A lower bound on the ³P° energy of Ag³⁹⁺, starting from three moments of the distance between electrons

In Ag³⁹⁺, N = 8 electrons move around a fixed nucleus of charge Z = 47. In atomic units their nonrelativistic Hamiltonian is H = Σ h_i + Σ 1/r_ij, with h = −½∇² − Z/r and the second sum over the 28 pairs. We bound E, the lowest energy with total spin S = 1, orbital angular momentum L = 1 and odd parity, in the continuum and not just in a basis set. H conserves those and the z components of S and L, so we fix them all. States and levels of H always mean those of this sector. Working is shown rounded, but the final bounds have been verified in interval arithmetic from the exact integrals. Bounds on E are rounded outwards, and the windows between them come from the printed numbers. Some other working uses unrounded values, so its last digits may not match, and a number printed as zero may only be small.

Shells and pairs
The levels of h are −Z²/2n², which is −1104.5 for the K shell (1s) and −276.125 for the L shell (2s and 2p). Call everything orthogonal to them external, or X. There h ≥ −Z²/18 = −122.7. The lowest occupation of the shells is K²L⁶, with a one-electron energy of −(7/4)Z² = −3865.75. Its only ³P° term comes from the configuration 1s² 2s 2p⁵.

The mean of any function of r₁₂ in a pair state is a combination of the direct and exchange radial integrals F^k and G^k of its k-th Legendre component. For Z = 1 these are:
integral | r₁₂ | 1/r₁₂ | 1/r₁₂²
F⁰(1s,1s) | 35/16 | 5/8 | 2/3
F⁰(1s,2s) | 1007/162 | 17/81 | 0.09007
G⁰(1s,2s) | −896/19683 | 16/729 | 512/10935
F⁰(1s,2p) | 2549/486 | 59/243 | 0.08833
G¹(1s,2p) | −896/2187 | 112/2187 | 256/3645
F⁰(2s,2s) | 2167/256 | 77/512 | 4/105
F⁰(2s,2p) | 2001/256 | 83/512 | 17/420
G¹(2s,2p) | −837/256 | 45/512 | 3/56
F⁰(2p,2p) | 1815/256 | 93/512 | 11/210
F²(2p,2p) | −165/256 | 45/512 | 2/21

They scale as 1/Z, Z and Z². Here are the pair states at Z = 47, with the mean number of pairs that the ³P° term has in each.
pair | number | integrals | ⟨r₁₂⟩ | ⟨1/r₁₂⟩ | ⟨1/r₁₂²⟩
1s² ¹S | 1 | F⁰ | 0.04654 | 29.38 | 1473
1s2s ¹S | 1/2 | F⁰ + G⁰ | 0.1313 | 10.90 | 302.4
1s2s ³S | 3/2 | F⁰ − G⁰ | 0.1332 | 8.833 | 95.53
1s2p ¹P° | 5/2 | F⁰ + (1/3)G¹ | 0.1087 | 12.21 | 246.8
1s2p ³P° | 15/2 | F⁰ − (1/3)G¹ | 0.1145 | 10.61 | 143.4
2s² ¹S | 0 | F⁰ | 0.1801 | 7.068 | 84.15
2s2p ¹P° | 1 | F⁰ + (1/3)G¹ | 0.1431 | 8.996 | 128.9
2s2p ³P° | 4 | F⁰ − (1/3)G¹ | 0.1895 | 6.242 | 49.97
2p² ¹S | 2/3 | F⁰ + (2/5)F² | 0.1454 | 10.19 | 199.9
2p² ³P | 6 | F⁰ − (1/5)F² | 0.1536 | 7.711 | 73.63
2p² ¹D | 10/3 | F⁰ + (1/25)F² | 0.1503 | 8.702 | 124.1
The pairs 2s² ¹S and 2p² ¹S have the same symmetry. The element between them, −G¹(2s,2p)/√3, is 0.04016 for r₁₂ and −2.385 for 1/r₁₂.

The upper bound
Summed over the pairs, the repulsion is 29.38 + (1/2)·10.90 + (3/2)·8.833 + (5/2)·12.21 + (15/2)·10.61 + 8.996 + 4·6.242 + (2/3)·10.19 + 6·7.711 + (10/3)·8.702 = 274.2, so the hydrogenic state has the energy −3591.5. With Z − q in place of Z in its orbitals, it has −(7/4)(Z² − q²) + 5.834(Z − q). That is least at q = 1.67, and gives E ≤ −3596.4. Hydrogenic orbitals with the separate charges 46.6 for 1s, 45.1 for 2s and 43.7 for 2p, made orthogonal in order of n, give E ≤ −3599.4.

A first lower bound
Bazley's inequality says that 1/r₁₂ ≥ Π(Π r₁₂ Π)⁻¹Π for any projector Π on pair states. For each pair we may choose Π according to where the other electrons are, since that commutes with everything that acts on the pair. Take Π to project on the KK, KL or LL pair states, whichever makes the number of K electrons 2. The resulting Hamiltonian conserves the occupation of the shells. With two K electrons, each pair within the K and L shells keeps a repulsion of 1/⟨r₁₂⟩. The exception is 2s² ¹S with 2p² ¹S, whose 2 × 2 matrix has to be inverted. That gives them 5.917 and 7.331, with −1.635 between them. All other pairs keep nothing.

In K²L⁶ the repulsion kept is 21.49 + (1/2)·7.617 + (3/2)·7.506 + (5/2)·9.201 + (15/2)·8.734 + 6.987 + 4·5.277 + (2/3)·7.331 + 6·6.511 + (10/3)·6.653 = 219.3, which gives an energy of −3646.5. In K²L⁵X, the K and L electrons must have spin 1/2 or 3/2. Of such terms, 1s² 2s² 2p³ ⁴S° keeps the least repulsion, 21.49 + 7.617 + 3·7.506 + (3/2)·9.201 + (9/2)·8.734 + 5.917 + (3/2)·6.987 + (9/2)·5.277 + 3·6.511 = 164.4. In the same way, each other occupation that occurs in the sector has a floor under its energy.
occupation | one-electron energy ≥ | lowest term | repulsion kept | floor
K²L⁵X | −3712.3 | 1s² 2s² 2p³ ⁴S° | 164.4 | −3547.9
K²L⁴X² | −3558.9 | 1s² 2s² 2p² with 1s² 2p⁴ ³P | 122.2 | −3436.8
KL⁷ | −3037.4 | – | 0 | −3037.4
KL⁶X | −2884.0 | – | 0 | −2884.0
KL⁵X² | −2730.6 | – | 0 | −2730.6
L⁷X | −2055.6 | – | 0 | −2055.6
L⁶X² | −1902.2 | – | 0 | −1902.2
Of the remaining occupations that symmetry doesn't rule out, K²L³X³ has the lowest floor, −3319.1.
Every floor is higher, so E ≥ −3646.5.

Spending the spare energy
The other occupations have energy to spare, and we can trade it for more repulsion in the lowest one. Write V = 1/r₁₂, W = Π(Π r₁₂ Π)⁻¹Π and Q = 1 − Π. Bazley's inequality loses Δ = ΠVΠ − W. For any operator Y, expanding (1 − r₁₂Y)†V(1 − r₁₂Y) ≥ 0 gives V ≥ Y + Y† − Y†r₁₂Y. With Y = (1 − τ)W + τVΠ, that is V ≥ ΠVΠ − (1 − τ)²Δ + τ(QVΠ + ΠVQ). The last term takes the pair out of Π, and we remove it by completing a square with any κ > 0:
V ≥ ΠVΠ − (1 − τ)²Δ − τ²σ²/κ − κQ, where σ² = ΠV²Π − (ΠVΠ)².
The best τ is Δκ/(Δκ + σ²), which recovers τΔ. In return, a pair that is outside Π now attracts with strength κ. We use this only where the other electrons' shells are those of K²L⁶ less a pair in Π, with its own κ and τ for KK, KL and LL pairs, and keep Bazley's inequality elsewhere.

For example, 1s2p ³P° has Δ = 10.61 − 1/0.1145 = 1.88 and σ² = 143.4 − 10.61² = 30.8. For small κ a class of pairs recovers about κΔ²/σ². Q can be divided as well. Let a pair with both electrons external pay κ′ in place of κ. If σ′² is the share of σ² that comes from such states, then σ²/κ becomes (σ² − σ′²)/κ + σ′²/κ′. Finding σ′² takes further exact integrals, beyond the three moments. Summed over the pairs:
pairs | Δ | σ² | σ′² | Δ²/σ²
KK | 7.89 | 610 | 423 | 0.10
KL | 25.2 | 594 | 220 | 1.1
LL | 21.8 | 399 | 233 | 1.2

Each other occupation pays for every pair whose removal leaves the same shells as removing a pair from K²L⁶. Its spare energy, the height of its floor above −3646.5, has to cover both that payment and the gain in the bound.
occupation | spare energy | payment
K²L⁵X | 98.5 | 2κ_KL + 5κ_LL
K²L⁴X² | 209.7 | κ′_LL
KL⁷ | 609.1 | 7κ_KK + 21κ_KL
KL⁶X | 762.5 | κ_KK + 6κ_KL
KL⁵X² | 915.9 | κ′_KL
L⁷X | 1591 | 7κ_KK
L⁶X² | 1744 | κ′_KK

The occupation with the least to spare for each payment is K²L⁵X. A unit of its spare energy buys at first 1.1/2 = 0.54 from KL pairs or 1.2/5 = 0.24 from LL pairs, if κ′ = κ. It pays nothing for KK pairs, so only the other occupations limit κ_KK. We optimize the prices in several forms, to two digits, and note which occupation has the least left over.
form | κ_KK | κ_KL | κ_LL | κ′_KK | κ′_KL | κ′_LL | least left over | gain
all equal | 11 | 11 | 11 | 11 | 11 | 11 | K²L⁵X | 17.2
only KK pairs | 86 | 0 | 0 | 86 | 0 | 0 | KL⁷ | 4.2
only KK and KL pairs | 8.7 | 25 | 0 | 8.7 | 25 | 0 | KL⁷ | 13.8
only KK and LL pairs | 84 | 0 | 16 | 84 | 0 | 16 | K²L⁵X | 14.3
κ′ = κ in each class | 33 | 17 | 8.9 | 33 | 17 | 8.9 | K²L⁵X | 20.0
all free | 37 | 15 | 8 | 1700 | 880 | 180 | K²L⁵X | 28.2

The proof
KK pairs: σ²/κ is 187/37 + 423/1700 = 5.29, so take τ = 0.60 ≈ 7.89/(7.89 + 5.29). The loss is 0.40²·7.89 + 0.60²·5.29 = 3.17.
KL pairs: σ²/κ is 373/15 + 220/880 = 25.1, so take τ = 0.50 ≈ 25.2/(25.2 + 25.1). The loss is 0.50²·25.2 + 0.50²·25.1 = 12.6.
LL pairs: σ²/κ is 165/8 + 233/180 = 22.0, so take τ = 0.50 ≈ 21.8/(21.8 + 22.0). The loss is 0.50²·21.8 + 0.50²·22.0 = 10.9.
So K²L⁶ keeps a repulsion of 274.2 − 26.7 = 247.5, for an energy of −3618.2. After paying, the lowest other floors are −3547.9 − 2·15 − 5·8 = −3617.9 for K²L⁵X, −3436.8 − 180 = −3616.8 for K²L⁴X² and −3037.4 − 7·37 − 21·15 = −3611.4 for KL⁷.

Result
−3618.3 ≤ E ≤ −3599.4. The window of 18.9 is 6.9% of the hydrogenic state's repulsion, where Bazley's inequality alone left 47.1.